Sharing out the kinetic energy in LiH₈¹⁰⁺ as a centred tetrahedron with a larger concentric inverted tetrahedron

Nucleus 1 (charge 3) is at the origin; nuclei 2–5 (charge 1) are 0.8 from the origin along (1,1,1), (1,−1,−1), (−1,1,−1) and (−1,−1,1); nuclei 6–9 (charge 1) are 1.2 from the origin along (−1,−1,−1), (−1,1,1), (1,−1,1) and (1,1,−1). They are held fixed. An electron in ℝ³, at distances r₁, …, r₉ from them, has H = −½Δ − 3/r₁ − 1/r₂ − … − 1/r₉ in atomic units. How well do fragments of fewer than 9 nuclei bound its ground energy E from below?

Bounds are rounded outwards (lower ones down, upper ones up). Gaps, and the percentages of them closed, come from the printed bounds.

The point group Td makes the sites within {2–5} and {6–9} equivalent. The distances are
site | to 1 | to 2–5 | to 6–9
1 | – | 0.8 (×4) | 1.2 (×4)
2 | 0.8 | 1.31 (×3) | 1.2 (×3), 2
6 | 1.2 | 1.2 (×3), 2 | 1.96 (×3)

If H is an average of Hamiltonians with charges on fewer sites, E is at least the average of their ground energies, since H's ground state is a trial state for each of these fragments. If each fragment's weight is shared among its images under Td, it's enough to match the total charges 3 on {1}, 4 on {2–5} and 4 on {6–9}. Single atoms do best with charge 11 each and the weights 3/11, 4/11 and 4/11, which gives E ≥ −60.5. For more sites, a search with linear programs picks weights, and charges in steps of 0.5. Beyond pairs it skips some sets of sites, favouring the most spread out. Pairs are certified in spheroidal coordinates, larger fragments by Birman–Schwinger.

With nearest-neighbour pairs:
−½Δ − 5.5/r₁ − 5.5/r₂ (sites 0.8 apart) ≥ −23.10, weight 3/11
−½Δ − 5.5/r₁ − 5.5/r₆ (sites 1.2 apart) ≥ −19.94, weight 3/11
−½Δ − 5.5/r₂ − 5.5/r₇ (sites 1.2 apart) ≥ −19.94, weight 5/11
The charges add up: (3/11)(5.5) + (3/11)(5.5) = 3 on {1}; (3/11)(5.5) + (5/11)(5.5) = 4 on {2–5}; (3/11)(5.5) + (5/11)(5.5) = 4 on {6–9}. So E ≥ −(3/11)(23.10) − (3/11)(19.94) − (5/11)(19.94) ≥ −20.81.

With all pairs:
−½Δ − 5.5/r₁ − 5.5/r₆ (sites 1.2 apart) ≥ −19.94, weight 6/11
−½Δ − 5.5/r₂ − 5.5/r₃ (sites 1.31 apart) ≥ −19.49, weight 3/11
−½Δ − 5.5/r₂ − 5.5/r₆ (sites 2 apart) ≥ −17.89, weight 2/11
The charges add up: (6/11)(5.5) = 3 on {1}; (3/11)(11) + (2/11)(5.5) = 4 on {2–5}; (6/11)(5.5) + (2/11)(5.5) = 4 on {6–9}. So E ≥ −(6/11)(19.94) − (3/11)(19.49) − (2/11)(17.89) ≥ −19.45.

With triples:
−½Δ − 3.5/r₁ − 3.5/r₂ − 4/r₆ (sites 0.8, 1.2, 2 apart) ≥ −14.33, weight 2/3
−½Δ − 3.5/r₁ − 3.5/r₆ − 3.5/r₇ (sites 1.2, 1.2, 1.96 apart) ≥ −12.29, weight 4/21
−½Δ − 3.5/r₂ − 3.5/r₃ − 3.5/r₄ (sites 1.31, 1.31, 1.31 apart) ≥ −12.37, weight 2/63
−½Δ − 4/r₂ − 4/r₃ − 4/r₄ ≥ −14.91, weight 1/9
The charges add up: (2/3)(3.5) + (4/21)(3.5) = 3 on {1}; (2/3)(3.5) + (2/63)(10.5) + (1/9)(12) = 4 on {2–5}; (2/3)(4) + (4/21)(7) = 4 on {6–9}. So E ≥ −(2/3)(14.33) − (4/21)(12.29) − (2/63)(12.37) − (1/9)(14.91) ≥ −13.95.

With quadruples:
−½Δ − 3.5/r₁ − 3.5/r₂ − 4/r₆ (sites 0.8, 1.2, 2 apart) ≥ −14.33, weight 1/3
−½Δ − 3/r₁ − 3/r₂ − 3.5/r₆ − 1.5/r₇ (sites 0.8, 1.2, 1.2, 2, 1.2, 1.96 apart) ≥ −12.87, weight 2/9
−½Δ − 3.5/r₁ − 3/r₂ − 3.5/r₆ − 0.5/r₇ ≥ −13.50, weight 1/3
−½Δ − 3.5/r₂ − 3.5/r₃ − 3.5/r₄ − 2/r₆ (sites 1.31, 1.31, 2, 1.31, 1.2, 1.2 apart) ≥ −13.99, weight 1/9
The charges add up: (1/3)(3.5) + (2/9)(3) + (1/3)(3.5) = 3 on {1}; (1/3)(3.5) + (2/9)(3) + (1/3)(3) + (1/9)(10.5) = 4 on {2–5}; (1/3)(4) + (2/9)(5) + (1/3)(4) + (1/9)(2) = 4 on {6–9}. So E ≥ −(1/3)(14.33) − (2/9)(12.87) − (1/3)(13.50) − (1/9)(13.99) ≥ −13.70.

All 9 nuclei together, with 19 Sturmian shells each, give −12.744 ≤ E ≤ −12.727 in 3.1 s. Gaps are measured from −12.727.
fragments | site sets tried | lower | gap/(−E) | previous gap closed | added time
atoms | 3 | −60.5 | 375% | – | –
nearest-neighbour pairs | 3 | −20.81 | 64% | 83% | 0.2 s
all pairs | 6 | −19.45 | 53% | 17% | 0.2 s
triples | 9 | −13.95 | 9.6% | 82% | 16 s
quadruples | 9 | −13.70 | 7.6% | 20% | 24 s

By weight, the chosen pairs are 1.38 apart, against 1.39 over all 36 pairs. Searching again without one pair and its equivalents takes −19.45 to −20.75 for {1,6}, −19.87 for {2,3} and −19.60 for {2,6}. The pair bound lets each fragment choose its own state, with these uncertified moments:
state | ⟨−½Δ⟩ | ⟨1/r⟩ at 1 | ⟨1/r⟩ at 2–5 | ⟨1/r⟩ at 6–9
{1,6}, charges 5.5, 5.5 | 14.2 | 3.10 | – | 3.10
{2,3}, charges 5.5, 5.5 | 14.5 | – | 3.09 | –
{2,6}, charges 5.5, 5.5 | 15.1 | – | 3.00 | 3.00
all 9 | 4.9 | 3.13 | 1.24 | 0.832
On average they pay 14.4 of kinetic energy for 33.9 of attraction, where the real state pays 4.9 for 17.6.

The nuclei repel by at least 44.65, so the −20.81 from nearest-neighbour pairs, unlike the atoms' bound, puts this geometry above −4.5, the energy of Li²⁺ and 8 distant bare nuclei.